Two strictly correlated electrons in a dot of 16 squares

In the continuous plane, the density ρ is constant on unit squares, listed with their lowest corners: A (0,0) 0.1, B (1,0) 0.1, C (2,0) 0.1, D (0,1) 0.1, E (1,1) 0.2, F (2,1) 0.1, G (3,1) 0.2, H (4,1) 0.1, J (0,2) 0.2, K (1,2) 0.1, L (2,2) 0.1, M (4,2) 0.1, P (0,3) 0.1, Q (1,3) 0.1, R (2,3) 0.1, Y (1,4) 0.2. Pairs at distance d repel with w = 1/d. V is the least mean repulsion of any plan, a joint distribution of the 2 positions with density ρ.

Bounds on V are rounded outwards (lower ones down, upper ones up). Gaps come from the printed numbers.

With ∫rρ = (3.9, 4.4) and ∫r²ρ ≈ 23.53, the mean d² of a pair is at most 2(23.53 − 34.57/2) ≈ 12.5, which would need a fixed centre of mass. As w is falling and convex in d², V ≥ 0.282.

A plan on cell centres becomes a continuous one, with the same distances, when all particles slide together across their cells. This one gives V ≤ 0.320:
probability | cells | d² | repulsion, rounded
0.1 | AL | 8 | 0.354
0.1 | BR | 10 | 0.316
0.1 | CQ | 10 | 0.316
0.1 | DM | 17 | 0.243
0.2 | EY | 9 | 0.333
0.1 | FP | 8 | 0.354
0.2 | GJ | 10 | 0.316
0.1 | HK | 10 | 0.316

For a lower bound, take any plan and round each coordinate up or down at random, independently and without bias, to a mesh of spacing h. That adds a variance of h²/6 on average, so if w″ ≤ κ the repulsion rises by at most κh²/6 for each pair and axis, or κh²/3 in all. Lowering 1/d to (3c² − d²)/(2c³) for d < c makes κ = 2/c³. Whatever the plan, each cell's weight goes equally to its corners, giving node occupations m. So for any potential u on the nodes, the rounded plan costs at least the mesh bound, Σmu + min(repulsion − Σu), minimized over all their configurations. For h = 1 and c = 3.3, with an optimal u rounded:
y = 0, x = 0, 1, 2, 3: m = 0.025, 0.05, 0.05, 0.025; u = 0.038, 0.073, 0.081, 0.054
y = 1, x = 0, 1, 2, 3, 4, 5: m = 0.05, 0.125, 0.125, 0.1, 0.075, 0.025; u = 0.092, 0.146, 0.154, 0.116, 0.054, 0
y = 2, x = 0, 1, 2, 3, 4, 5: m = 0.075, 0.15, 0.125, 0.1, 0.1, 0.05; u = 0.108, 0.184, 0.198, 0.156, 0.083, 0.007
y = 3, x = 0, 1, 2, 3, 4, 5: m = 0.075, 0.125, 0.1, 0.05, 0.025, 0.025; u = 0.101, 0.165, 0.181, 0.127, 0.073, 0
y = 4, x = 0, 1, 2, 3: m = 0.025, 0.1, 0.1, 0.025; u = 0.062, 0.103, 0.111, 0.073
y = 5, x = 1, 2: m = 0.05, 0.05; u = 0.031, 0.038
Rounded down, Σmu is 0.2351 and the minimum is 0.0575, with particles at (2, 1) and (1, 5).

Finer meshes, with upper bounds from sliding plans across cells of side h (the best of which stands for V in gap/V), give
h | nodes | c | mesh bound | κh²/3, rounded up | V ≥ | V ≤ | gap/V | time
1 | 28 | 3.3 | 0.292 | 0.019 | 0.273 | 0.320 | 15% | 0.02 s
1/2 | 87 | 3.1 | 0.3024 | 0.0056 | 0.2968 | 0.3124 | 5.0% | 0.03 s
1/3 | 178 | 3.1 | 0.3035 | 0.0025 | 0.3010 | 0.3105 | 3.1% | 0.06 s
1/4 | 301 | 3 | 0.3053 | 0.0016 | 0.3037 | 0.3098 | 2.0% | 0.2 s
1/6 | 643 | 2.9 | 0.3067 | 0.0008 | 0.3059 | 0.3093 | 1.1% | 0.6 s
1/8 | 1113 | 2.9 | 0.30687 | 0.00043 | 0.30644 | 0.30909 | 0.86% | 2 s

Averages over the finest plan (uncertified):
one electron in | its partner's position | distance
A, around (0.5, 0.5) | (2.4, 2.8) | 3.0
B, around (1.5, 0.5) | (1.9, 3.7) | 3.2
C, around (2.5, 0.5) | (1.3, 3.5) | 3.3
D, around (0.5, 1.5) | (3.4, 2.5) | 3.2
E, around (1.5, 1.5) | (2.7, 3.9) | 3.3
F, around (2.5, 1.5) | (0.6, 3.9) | 3.2
G, around (3.5, 1.5) | (0.5, 2.6) | 3.3
H, around (4.5, 1.5) | (1.2, 2.3) | 3.4
J, around (0.5, 2.5) | (3.6, 1.6) | 3.3
K, around (1.5, 2.5) | (3.8, 1.1) | 3.3
L, around (2.5, 2.5) | (0.3, 1.1) | 2.9
M, around (4.5, 2.5) | (1.1, 1.7) | 3.5
P, around (0.5, 3.5) | (2.8, 1.4) | 3.2
Q, around (1.5, 3.5) | (2.1, 0.4) | 3.3
R, around (2.5, 3.5) | (0.9, 0.8) | 3.1
Y, around (1.5, 4.5) | (1.8, 1.3) | 3.2